Weighted clusters for the spin-1/2 XXZ model in a field on a bond-depleted body-centred cubic lattice, J = (0.3, 1), Δ = 2, h = 1.5

Spins 1/2 sit on an infinite body-centred cubic lattice with 1/2 of its bonds removed. Its 3D cell has six sites (A1 to A3, B1 to B3), and B3(0,0,−1) is B3 shifted by (0,0,−1) cells. Each cell's twelve bonds form two symmetry classes:
class 1, J₁ = 0.3: A1–B1, A1–B2, A2–B1, A2–B3(0,0,−1), A3–B2, A3–B3 (making chains)
class 2, J₂ = 1: A1–B1(0,1,0), A1–B2(1,0,0), A2–B1(0,1,0), A2–B3(−1,−1,−1), A3–B2(1,0,0), A3–B3(−1,−1,0) (making chains)
H = Σ J (SˣᵢSˣⱼ + SʸᵢSʸⱼ + Δ SᶻᵢSᶻⱼ) − h Σ Sᶻᵢ counts each bond once, with Δ = 2, h = 1.5 and ħ = 1. Bound the ground-state energy per site, e.

Bounds are rounded outwards (lower ones down, upper ones up). Gaps and percentages come from the printed numbers.

Let t₁, t₂ be the means of ⟨SˣSˣ + SʸSʸ⟩ over each class, z₁, z₂ those of ⟨SᶻSᶻ⟩ over each class and m(A), m(B) those of ⟨Sᶻ⟩ over each letter's sites. Then e = 0.3 t₁ + t₂ + 0.6 z₁ + 2z₂ − 0.75 m(A) − 0.75 m(B). Let each bond take the field (15/26)|J| from an A site and (15/26)|J| from a B site. One bond splits by its total Sᶻ, with levels −0.3, 0, −3/130, 21/65 in class 1; −1, 0, −1/13, 14/13 in class 2. Term by term, e ≥ −0.3 − 1 = −1.3000.

Any state bounds e from above. These repeat a unit along the given cell vectors, perhaps with commuting or disjoint gates on top, so that interval arithmetic can evaluate them on the infinite lattice.
optimized unit | repeated by | e ≤
six unentangled spins | (1,0,0) (0,1,0) (0,0,1) | −0.65 + 10⁻⁶
six spins with 12 commuting gates exp(−iθSᶻSᶻ), one a bond, in local axes | (1,0,0) (0,1,0) (0,0,1) | −0.7266
two 12-site clusters | (1,2,0) (1,0,0) (0,0,2) | −0.7193
one 16-site and one 8-site cluster joined by three 4-site gates | (1,2,0) (1,1,−2) (1,0,0) | −0.7258

For Anderson's cluster bound, spread one cell's total couplings, 1.8 for t₁, 6 for t₂, 3.6 for z₁, 12 for z₂, −4.5 for m(A) and −4.5 for m(B), over the matching terms in a cluster, to make an operator W. Averaged over its symmetry copies, ⟨W⟩ = 6e in the ground state, so e ≥ λ/6 for its lowest eigenvalue λ. The weights can be tuned, and other terms added with weights that cancel over equivalent places, since neither changes that average. These are six of 50 clusters tried with tuned weights, each the best trade-off of bound and simplicity in its size range, except V, picked as a weaker contrast:
I, a class-1 bond with three of its six neighbours: A1, B1, A2, B1(0,1,0), B2(1,0,0)
II, A1 with its four neighbours and two further sites: A1, B1, B2, B1(0,1,0), B2(1,0,0), A2, A3
III, A1 with its four neighbours and four further sites: A1, B1, B2, B1(0,1,0), B2(1,0,0), A2, A3, A2(0,1,0), A3(1,0,0)
IV, B1 with its four neighbours and seven further sites: B1, A1, A2, B1(0,1,0), A1(0,−1,0), A2(0,−1,0), B2, B3(0,0,−1), B2(1,0,0), B3(−1,−1,−1), A3, A3(0,0,−1)
V, an octagon with four of its 16 neighbours: A1, B1, A1(0,−1,0), B2(0,−1,0), A1(−1,−1,0), B1(−1,0,0), A1(−1,0,0), B2, A2, A3, B1(0,1,0), B2(1,0,0)
VI, B1 with its four neighbours and nine further sites: B1, A1, A2, B1(0,1,0), A1(0,−1,0), A2(0,−1,0), B2, B3(0,0,−1), B2(1,0,0), B3(−1,−1,−1), B2(1,−1,0), B3(−1,−2,−1), A3, A3(0,0,−1)

The table has certified lower bounds on e, with the number of free weights in brackets. The gap is from a row's best bound to the best trial state's energy, relative to that energy's magnitude, 0.7266.
cluster | sites | bonds by class | equal weights | tuned weights | added pair terms | added three-site terms | gap | seconds
I | 5 | 2+3 | −0.8849 | −0.8192 (9) | none free | −0.8173 (16) | 12% | 0.2
II | 7 | 4+4 | −0.9066 | −0.7821 (6) | none free | −0.7768 (12) | 6.9% | 0.5
III | 9 | 6+4 | −1.0151 | −0.7742 (9) | none free | −0.7622 (15) | 4.9% | 1
IV | 12 | 6+8 | −0.8818 | −0.7588 (15) | −0.7563 (27) | −0.7433 (97) | 2.3% | 45
V | 12 | 6+8 | −0.8940 | −0.7782 (15) | −0.7751 (29) | −0.7677 (70) | 5.7% | 22
VI | 14 | 6+10 | −0.8226 | −0.7550 (18) | −0.7511 (36) | not run | 3.4% | 31
On IV, tuned weights close 79% of the gap from −0.8818, added pair terms 1.6% and added three-site terms 8.4%. The 9 sites of III beat the 12 of V by 0.0055.

Number the sites of III from 1 to 9. Each row's terms share its weight evenly.
for | terms | equal weight | mean in a ground state of that W | tuned weight
t₁ | 1–2, 1–3 | 0.6 | −0.014 | 1.21
t₁ | 2–6, 3–7 | 0.6 | −0.016 | 0.07
t₁ | 4–8, 5–9 | 0.6 | −0.034 | 0.52
t₂ | 1–4, 1–5 | 3 | −0.239 | 4.25
t₂ | 4–6, 5–7 | 3 | −0.353 | 1.75
z₁ | 1–2, 1–3 | 1.2 | 0.153 | 2.02
z₁ | 2–6, 3–7 | 1.2 | 0.150 | 0.4
z₁ | 4–8, 5–9 | 1.2 | −0.102 | 1.18
z₂ | 1–4, 1–5 | 6 | −0.157 | 8.46
z₂ | 4–6, 5–7 | 6 | −0.199 | 3.54
m(A) | 1 | −0.9 | 0.306 | −2.7
m(A) | 6, 7 | −1.8 | 0.302 | −1.53
m(A) | 8, 9 | −1.8 | 0.498 | −0.27
m(B) | 2, 3 | −2.25 | 0.498 | −0.71
m(B) | 4, 5 | −2.25 | −0.202 | −3.79
Equal weights let m(B) be −0.202 on site 4 but 0.498 on the equivalent site 2. Tuning gives these two terms the weights −1.9 and −0.36, and both means become 0.018 in a mixture of the tuned W's lowest states. For total Sᶻ = 1/2, 3/2, 5/2, 7/2, 9/2, W's lowest levels are −4.6455, −4.6428, −4.6464, −4.2336, −0.6000, and no other sector goes below the least of them. With these rounded weights, interval Cholesky factorization proves W ≥ −4.6464, so e ≥ −0.7744. The table's −0.7742 comes from a separate certificate, with the weights tuned to seven decimals.

The best lower bound is the table's entry for IV with added three-site terms, whose certificate isn't printed. So −0.7433 ≤ e ≤ −0.7266, which is 0.0766 to 0.0933 below the unentangled state's −0.65.
uncertified mean | optimum of cluster IV | best trial state | difference × coefficient in e
t₁ | −0.0864 | −0.0268 | 0.0179
t₂ | −0.2156 | −0.1340 | 0.0816
z₁ | −0.1345 | −0.2116 | −0.0463
z₂ | −0.1776 | −0.2288 | −0.1024
m(A) | 0.0528 | 0.4592 | −0.3048
m(B) | 0.0350 | −0.4592 | 0.3707
The last column adds up to 0.0167, which is cluster IV's gap.

Retuning cluster IV, without added terms, at other values of h gives these bounds, beside some of its uncertified means:
h | e ≥ | m(A) | m(B)
0 | −0.7392 | 0.00 | 0.00
0.5 | −0.7414 | −0.09 | 0.10
1 | −0.7473 | −0.04 | 0.07
2 | −0.7958 | 0.06 | 0.17
2.5 | −0.8724 | 0.17 | 0.21
3.5 | −1.1410 | 0.34 | 0.35
Used as a trial state at another h, the original ground state has energy e + (−0.5 m(A) − 0.5 m(B))(h − 1.5), which can't be below that row's bound. Since e ≤ −0.7266, h = 2 gives 0.5 m(A) + 0.5 m(B) ≤ (−0.7958 + 0.7266)/(−0.5) ≤ 0.139 and h = 0 gives 0.5 m(A) + 0.5 m(B) ≥ (−0.7392 + 0.7266)/1.5 ≥ −0.009.